A decomino in the magnetic field B = 2

■ · · ·
■ ■ ■ ·
■ ■ · ·
■ ■ ■ ■

These unit squares have the origin at the picture's lower left corner. Bound the lowest eigenvalue λ₁ of the continuum (−i∇ − A)², with curl A = B and hard walls.

Bounds, including that on |A|, are rounded outwards (lower ones down, upper ones up). Percentages come from the printed bounds.

The flux is 2×10/2π = 3.18 quanta. Take A = B(−0.1x − 0.5y + 0.9, 0.5x + 0.1y − 0.9).

hull corner | A/B | squared
(0, 0) | (0.9, −0.9) | 1.62
(4, 0) | (0.5, 1.1) | 1.46
(4, 1) | (0, 1.2) | 1.44
(3, 3) | (−0.9, 0.9) | 1.62
(1, 4) | (−1.2, 0) | 1.44
(0, 4) | (−1.1, −0.5) | 1.46

So |A| ≤ 1.28B, and by the triangle inequality no √λₙ moves faster than 1.28 per unit of B. If the bound so carried for level n exceeds Ritz value n − 1, Lehmann–Goerisch restores tight lower bounds below n. Each step thus spends at least one level. At B = 0, where Lehmann–Goerisch starts the chain from Liu's bound on a higher level, 3.3461 ≤ λ₁ ≤ 3.3464. Each row carries one bound to the next field, checks it against the Ritz value below it, and encloses λ₁ there.

at the old B | new B | carried bound | Ritz | λ₁
λ₂₉ ≥ 46.20 | 0.02 | (√46.20 − 0.0256)² ≥ 45.85 | λ₂₈ ≤ 45.32 | 3.346 to 3.347
λ₂₆ ≥ 43.81 | 0.04 | (√43.81 − 0.0256)² ≥ 43.47 | λ₂₅ ≤ 42.10 | 3.346 to 3.347
λ₂₄ ≥ 41.44 | 0.06 | (√41.44 − 0.0256)² ≥ 41.11 | λ₂₃ ≤ 40.59 | 3.346 to 3.347
λ₂₃ ≥ 39.93 | 0.08 | (√39.93 − 0.0256)² ≥ 39.60 | λ₂₂ ≤ 38.46 | 3.346 to 3.347
λ₂₁ ≥ 37.66 | 0.1 | (√37.66 − 0.0256)² ≥ 37.34 | λ₂₀ ≤ 36.44 | 3.346 to 3.348
λ₂₀ ≥ 36.15 | 0.18 | (√36.15 − 0.1024)² ≥ 34.92 | λ₁₉ ≤ 34.41 | 3.349 to 3.350
λ₁₉ ≥ 34.16 | 0.26 | (√34.16 − 0.1024)² ≥ 32.97 | λ₁₈ ≤ 32.61 | 3.352 to 3.353
λ₁₈ ≥ 32.30 | 0.34 | (√32.30 − 0.1024)² ≥ 31.14 | λ₁₇ ≤ 30.63 | 3.356 to 3.358
λ₁₇ ≥ 30.48 | 0.44 | (√30.48 − 0.128)² ≥ 29.08 | λ₁₆ ≤ 28.51 | 3.364 to 3.365
λ₁₆ ≥ 28.32 | 0.52 | (√28.32 − 0.1024)² ≥ 27.24 | λ₁₅ ≤ 27.07 | 3.371 to 3.372
λ₁₅ ≥ 26.87 | 0.64 | (√26.87 − 0.1536)² ≥ 25.30 | λ₁₄ ≤ 25.08 | 3.384 to 3.385
λ₁₄ ≥ 24.86 | 0.72 | (√24.86 − 0.1024)² ≥ 23.84 | λ₁₃ ≤ 23.50 | 3.394 to 3.395
λ₁₃ ≥ 23.40 | 0.78 | (√23.40 − 0.0768)² ≥ 22.66 | λ₁₂ ≤ 22.35 | 3.403 to 3.404
λ₁₂ ≥ 22.23 | 0.9 | (√22.23 − 0.1536)² ≥ 20.80 | λ₁₁ ≤ 20.69 | 3.421 to 3.423
λ₁₁ ≥ 20.59 | 1.06 | (√20.59 − 0.2048)² ≥ 18.77 | λ₁₀ ≤ 18.59 | 3.451 to 3.452
λ₁₀ ≥ 18.53 | 1.16 | (√18.53 − 0.128)² ≥ 17.44 | λ₉ ≤ 17.21 | 3.471 to 3.473
λ₉ ≥ 17.18 | 1.32 | (√17.18 − 0.2048)² ≥ 15.52 | λ₈ ≤ 15.28 | 3.508 to 3.510
λ₈ ≥ 15.25 | 1.42 | (√15.25 − 0.128)² ≥ 14.26 | λ₇ ≤ 14.11 | 3.534 to 3.535
λ₇ ≥ 14.06 | 1.54 | (√14.06 − 0.1536)² ≥ 12.93 | λ₆ ≤ 12.72 | 3.566 to 3.568
λ₆ ≥ 12.67 | 1.64 | (√12.67 − 0.128)² ≥ 11.77 | λ₅ ≤ 11.56 | 3.596 to 3.597
λ₅ ≥ 11.52 | 1.76 | (√11.52 − 0.1536)² ≥ 10.50 | λ₄ ≤ 10.25 | 3.633 to 3.635
λ₄ ≥ 10.20 | 1.84 | (√10.20 − 0.1024)² ≥ 9.556 | λ₃ ≤ 9.324 | 3.660 to 3.661
λ₃ ≥ 9.282 | 2 | (√9.282 − 0.2048)² ≥ 8.076 | λ₂ ≤ 6.010 | 3.71603 to 3.71645

After 23 steps with 1326 quintic functions (16 s), 3.71603 ≤ λ₁ ≤ 3.71645, a width of 0.11% of the magnetic shift, which is about 3.71645 − 3.3461 = 0.37035. Also 6.006 ≤ λ₂ ≤ 6.010. The Landau bound λ₁ ≥ B reaches 54% of λ₁, and the diamagnetic bound, which is the field-free 3.3461, reaches 90%. Uncertified, the field-free state has the position covariance C ≈ [0.149, −0.008; −0.008, 0.341], so its shift B² det C/tr C ≈ 0.414 in the best linear gauge is 1.12 times the true one.